Second-order bounds on the occupation of 19a′ in chloroform

Chloroform, CHCl₃, has the SMILES ClC(Cl)Cl, whose order numbers its heavy atoms. The conformer taken has these (x, y, z) in Å and their images under x → −x: Cl1 (1.45, −0.44, −0.84), C2 (0, 0.11, 0), Cl4 (0, −0.44, 1.67), H on C2 (0, 1.20, 0). Ĥ is the Coulomb Hamiltonian of 8 electrons (50 more are frozen) in 8 orbitals: 17a′² 10a″² 18a′² 11a″² of Hartree–Fock (RHF) in cc-pVDZ, and the span of their 4 most occupied MP2 natural virtuals. Its rounded integrals define a finite-basis problem, not the continuum one. Energies are in Eh, with totals counted from E(RHF) = −1416.938 Eh. The Fock levels are 17a′ −0.467 (44% on Cl4), 10a″ −0.466, 18a′ −0.465 (30% on Cl4), 11a″ −0.449, 19a′ 0.405, 20a′ 0.722, 12a″ 0.723 and 13a″ 0.950. Percentages are uncertified weights of orbitals on atoms and, below, of vectors in excitations i → a of the RHF determinant (only the largest are listed).

ψ is the lowest of 900 ¹A′ states (in Cs), and A is the occupation of 19a′, the number of electrons in that orbital. Operators are projected on these states. Enclose ⟨A⟩ in ψ with a width quadratic in the error of the trial states φ: Ritz vectors in the Hartree–Fock determinant's Krylov spaces. A sharp floor under the second level may be used. Bounds are rounded outwards. Widths are taken from the printed bounds; other table entries, intermediate steps and diagnostics use unrounded values.

As exceptions, shares of the width and ratios quoted in the text come from the printed numbers. The bound s on the sine of φ's angle to ψ is rounded up.

The one-electron matrix of A has the rounded eigenvalues 0 (×7), 1. Filling the unrounded ones from either end with 4 pairs gives A₋ = 0 ≤ A ≤ A₊ = 2. The second ¹A′ level (98% 18a′ → 19a′), rounded down, is β = 0.603. A verified Cholesky factorization of Ĥ − β plus a rank-one term proves that only ψ lies below it (this step needs the whole matrix, and is not timed below). Let E and a be the means in φ, r = (Ĥ − E)φ, σ = ‖r‖ and f = (A − a)φ. By Temple and Eckart, the sine of φ's angle to ψ is at most s = σ/√(σ² + (β − E)²).

For x ⊥ φ, subtracting [Ĥ, |x⟩⟨φ| − |φ⟩⟨x|] from A leaves ⟨A⟩ unchanged since ψ is an eigenstate (the hypervirial theorem). In φ, the mean becomes a′ = a − 2⟨r, x⟩ and the spread ρ = ‖f − Kx‖, where K is Ĥ − E projected off φ. Splitting ψ along and across φ then puts ⟨A⟩ between a′ ∓ 2sρ + s²(A∓ − a′ ∓ 2σ‖x‖), and solving Kx ≈ f removes the term linear in s.

Krylov 4 has E = −0.0111 and σ = 0.004181, so s = 0.004181/√(0.004181² + 0.6141²) ≈ 0.00681. It has a = 0.0036949, ‖f‖ = 0.07738 and ⟨r, f⟩ = −6.22×10⁻⁵. On f, K has mean 1.3608 and root mean square 1.3708, so the best multiple is x = (1.3608/1.3708²) f = 0.724 f, with ρ = 0.07738×√(1 − (1.3608/1.3708)²) ≈ 0.0093. With x minimizing ρ among m vectors f, Kf, …:
m | ms | ρ | ‖x‖ | a′ | 2sρ | lower | upper
0 | – | 0.0774 | 0 | 0.0036949 | 0.00105 | 0.0026 | 0.0049
1 | 6 | 0.00932 | 0.0560 | 0.0037849 | 0.000127 | 0.00365 | 0.00401
2 | 20 | 0.00354 | 0.0575 | 0.0038061 | 4.82×10⁻⁵ | 0.00375 | 0.00395
4 | 31 | 0.00126 | 0.0580 | 0.0038144 | 1.71×10⁻⁵ | 0.00379 | 0.00393
8 | 43 | 0.000104 | 0.0582 | 0.0038181 | 1.42×10⁻⁶ | 0.003816 | 0.003913
16 | 62 | 1.64×10⁻⁷ | 0.0582 | 0.0038182 | 2.24×10⁻⁹ | 0.003817 | 0.003911

At m = 8 the bounds are 0.0038181 − 1.42×10⁻⁶ − 4.63×10⁻⁵×(0.004 + 0.00049) and 0.0038181 + 1.42×10⁻⁶ + 4.63×10⁻⁵×(1.996 + 0.00049). The two terms in ρ are then 2.9% of the width, against 91% at m = 0. The last x is 37% 10a″² → 19a′², 35% 17a′² → 19a′² and 8.6% 18a′² → 19a′², and its largest contributions to a′ − a are 7.1×10⁻⁵ (10a″² → 19a′²), 6.6×10⁻⁵ (17a′² → 19a′²) and 1.4×10⁻⁵ (18a′ → 19a′).

Diagonalization gives 0.0038252, from which these errors are counted. Each row uses the first m within 15% of its best width, and the last column divides its width by 0.00383, the distance from RHF's 0 to the uncertified true 0.00383 (A₋ or A₊ marks a bound no better than that):
φ | dimension | σ | s | error of a | of the last a′ | width at m = 0 | m used | lower | upper | relative width
RHF | 1 | 0.144 | 0.233 | −0.0038 | −0.0038 | 0.11 | 0 | A₋ | 0.11 | 29
Krylov 2 | 2 | 0.0281 | 0.0458 | −0.0018 | −0.00036 | 0.012 | 2 | 0.0031 | 0.0080 | 1.3
Krylov 4 | 4 | 0.00418 | 0.00681 | −0.00013 | −7.0×10⁻⁶ | 0.0023 | 8 | 0.003816 | 0.003913 | 0.025
Krylov 6 | 6 | 0.00119 | 0.00194 | 1.0×10⁻⁵ | −1.1×10⁻⁶ | 0.00064 | 8 | 0.0038237 | 0.0038320 | 0.0022

For RHF the commutator gains less than 15%. From Krylov 2 to Krylov 6, s falls 24-fold, the plain width 19-fold and the corrected one 590-fold. The largest changes of occupation from RHF are 17a′ −0.004, 10a″ −0.004, 19a′ +0.004, 20a′ +0.003 and 12a″ +0.003 (uncertified).